Frustrating spins 1 on a 7-site fragment of the face-centred cubic lattice

All 7 sites have spin s = 1. H = Σ J Sᵢ·Sⱼ over 10 bonds:
J = 1 on 1–2, 2–5, 3–4, 4–5, 5–6, 5–7
J = x on 2–4, 2–6, 4–7, 6–7
As x rises from 0, bound the first point x* at which the ground state's total spin changes.

Bounds are rounded outwards (lower ones down, upper ones up), and the intercepts and slopes of the states' lines are rounded up. Percentages come from the printed bounds.

Write H = A + xB. For x ≤ 0, Lieb–Mattis applies to the sublattices {1,3,5} and {2,4,6,7}, of spins 3×1 = 3 and 4×1 = 4, so S = 1. Let E be the lowest energy with S = 1, and F that of the other 7 sectors. Certified diagonalization (<0.1 s) gives, at x = 0:
S | multiplets | energy ≥ | slope ⟨B⟩ ≤
0 | 36 | −7.248 | 0.465
1 | 91 | −8.177 | 3.184
2 | 105 | −7.592 | 3.264
3 | 84 | −6.696 | 3.232
4 | 49 | −5.148 | 3.678
The 3 sectors left out have energy ≥ −3.238.

Split B into solvable pieces, with S(…) summing spins:
  S(2,7)·S(4,6) ≥ −2×(2 + 1) = −6
So B ≥ −6. By Weyl, F ≥ −7.592 − 6x while E's state at x = 0 gives E ≤ −8.176 + 3.184x, so x* ≥ 0.584/9.184 ≥ 0.0635.

E and F are concave, so they lie above their chords and below their states' lines ⟨A⟩ + x⟨B⟩. The spin holds while one of E's lines is under F's chords, and has changed once one of F's lines is under E's chords. A coarse scan first finds the spin changed at x = 0.5, so start there.
x = 0.5: E ≥ −7.236 with line −6.72 − 1.031x, and F ≥ −7.578 (S = 0) with line −6.561 − 2.032x.
  −8.176 + 3.184x minus F's chord is −0.584 at 0 and 0.994 at 0.5, so x* ≥ 0.5×0.584/1.578 ≥ 0.18.
  −6.561 − 2.032x minus E's chord is 1.616 at 0 and −0.341 at 0.5, so x* ≤ 0.5×1.616/1.957 ≤ 0.42.
x = 0.3: E ≥ −7.376 with line −7.937 + 1.874x, and F ≥ −7.292 (S = 0) with line −7.035 − 0.85x.
  [0, 0.3] is safe: at worst, at 0.3, −7.374 < −7.292.
  −7.937 + 1.874x minus F's chord is −0.0828 at 0.3 and 0.578 at 0.5, so x* ≥ 0.3 + 0.2×0.0828/0.6608 ≥ 0.325.
  −7.035 − 0.85x minus E's chord is 0.086 at 0.3 and −0.224 at 0.5, so x* ≤ 0.3 + 0.2×0.086/0.31 ≤ 0.356.
x = 0.37: E ≥ −7.267 with line −7.709 + 1.198x, and F ≥ −7.365 (S = 0) with line −6.903 − 1.245x.
  −7.937 + 1.874x minus F's chord is −0.0828 at 0.3 and 0.12138 at 0.37, so x* ≥ 0.3 + 0.07×0.0828/0.20418 ≥ 0.3283.
  −6.903 − 1.245x minus E's chord is 0.0995 at 0.3 and −0.09665 at 0.37, so x* ≤ 0.3 + 0.07×0.0995/0.19615 ≤ 0.3356.
x = 0.33: E ≥ −7.3229 with line −7.8545 + 1.6115x, and F ≥ −7.3192 (S = 0) with line −6.9838 − 1.016x.
  [0.3, 0.33] is safe: at worst, at 0.33, −7.322 < −7.320.
  −7.8545 + 1.6115x minus F's chord is −0.003505 at 0.33 and 0.106755 at 0.37, so x* ≥ 0.33 + 0.04×0.003505/0.11026 ≥ 0.3312.
  −6.9838 − 1.016x minus E's chord is 0.00382 at 0.33 and −0.09272 at 0.37, so x* ≤ 0.33 + 0.04×0.00382/0.09654 ≤ 0.3316.

So 0.3312 ≤ x* ≤ 0.3316. The width is 0.12% of the lower end, and Weyl's bound reached 19% of that end. To first order in x, S = 0 would cross at (−7.248 + 8.177)/(3.184 − 0.465) ≈ 0.342. Classical spins start to cant near 0.250. Further diagonalization finds a ground state with S = 0 at x = 0.333, 0.5, 1 and 1.5; S = 1 at x = 2, 3, 5 and 10.